Freezing one spin at a time: a lower bound for an octagonal bipyramid in the attractive Hubbard model

The 10 sites have one orbital each, and the 24 bonds are 1–2–…–9, 1–8, 1–9, 1–10, 2–9, 2–10, 3–9, 3–10, 4–9, 4–10, 5–9, 5–10, 6–9, 6–10, 7–9, 7–10 and 8–10. The Hamiltonian is H = −t Σ hᵢⱼ + U Σ nᵢ↑nᵢ↓, where hᵢⱼ = Σσ (c†ᵢσ cⱼσ + h.c.) hops along a bond. Here t = −1 and U = −4, so energies are in units of |t|.

We bound E₀, the lowest energy of this finite lattice model with four electrons, from below using only 10×10 matrices.

Bounds are rounded outwards (lower ones down, upper ones up, after a tiny safety margin that can shift even round values), unless marked “about”. Gaps and percentages come from the printed numbers.

The one-electron levels are −3.123, −2, −1.414 (twice), 0 (three times), 1.414 (twice) and 5.123, so four free electrons close a shell below a gap of 0.586. Minimizing the one-body part and the interaction separately gives about −18.25. From above, the best determinant found gives −12.439 and a Lanczos vector of spin 0 over 2025 determinants gives E₀ ≤ −13.557, a correlation energy of 1.118.

Every multiplet has a state with two electrons of each spin. Write H = H↑ + H↓, where H↑ has the up spins' one-body terms and half of the interaction. The down electrons don't move in H↑ (a Falicov–Kimball model), so its minimum is found by freezing them on two sites, lowering those by 2, and filling the lowest two levels. H↓ has the same minimum. There are 45 patterns, in 6 symmetry classes, and all were bounded in interval arithmetic in <0.01 s. A bond is cut if just one of its ends holds a frozen electron.

frozen on | equivalent patterns | bonds cut | moving electrons there | energy ≥
{1, 9} | 16 | 10 | 1.27 | −6.8814
{1, 2} | 8 | 6 | 1.16 | −6.7887
{1, 4} | 8 | 8 | 1.13 | −6.5238
{9, 10} | 1 | 16 | not unique | −6.4722
{1, 5} | 4 | 8 | 1.27 | −6.3536
{1, 3} | 8 | 8 | 0.74 | −6.2947

With {1, 9} frozen, the filled levels are −4.152 and −2.729, and the next is −1.743. Before rounding, the filled levels add up to the table's first energy, so E₀ ≥ 2×(−6.8814) = −13.7628. That closes 96% of the distance from −18.25 to the upper bound and leaves 18% of the correlation energy.

Nothing yet makes the frozen and the moving electrons share one density, as the two spins do at Sᶻ = 0 in any multiplet. Adding Σ wᵢ(nᵢ↑ − nᵢ↓) to H↑ and subtracting it from H↓ leaves H unchanged, and keeps the halves mirror images. A moving electron now pays wᵢ and a frozen one −wᵢ. The table gives mean densities per spin and site for the pattern above, each rounded on its own, and tuned values of w, with w₁ = 0.

equivalent sites | frozen | moving | trial state | w
1, 2, 3, 4, 5, 6, 7, 8 | 1/8 | 0.16 | 0.17 | 0
9, 10 | 1/2 | 0.35 | 0.33 | −0.11

lowest patterns now | bonds cut | filled levels' sum ≥ | Σw over the pattern | energy ≥
{1, 9} | 10 | −6.9592 | −0.11 | −6.8492
{1, 2} | 6 | −6.8483 | 0 | −6.8483
{1, 4} | 8 | −6.5731 | 0 | −6.5731
{9, 10} | 16 | −6.6621 | −0.22 | −6.4421
{1, 5} | 8 | −6.3995 | 0 | −6.3995
{1, 3} | 8 | −6.3601 | 0 | −6.3601

So E₀ ≥ 2×(−6.8492) = −13.6984, and the gap shrinks by 31%, to 13% of the correlation energy. For other U and electron numbers N the same steps give:

U | N | a lowest pattern at w = 0 | bonds cut | E₀ ≥ | with tuned w | E₀ ≤ (determinant)
0.5 | 4 | {1, 2} | 6 | −10.101 | −10.053 | −10.031
2 | 4 | {1, 2} | 6 | −9.853 | −9.646 | −9.389
4 | 4 | {1, 2} | 6 | −9.688 | −9.315 | −8.654
8 | 4 | {1, 2} | 6 | −9.522 | −8.968 | −7.951
16 | 4 | {1, 3} | 8 | −9.409 | −8.833 | −7.951
−4 | 2 | {9} | 8 | −8.001 | −7.613 | −7.160
−4 | 6 | {1, 5, 9} | 12 | −19.486 | −19.431 | −17.732
−4 | 8 | {1, 2, 3, 6} | 12 | −24.937 | −24.875 | −22.800
−4 | 10 | {1, 2, 3, 5, 7} | 16 | −29.782 | −29.782 | −27.820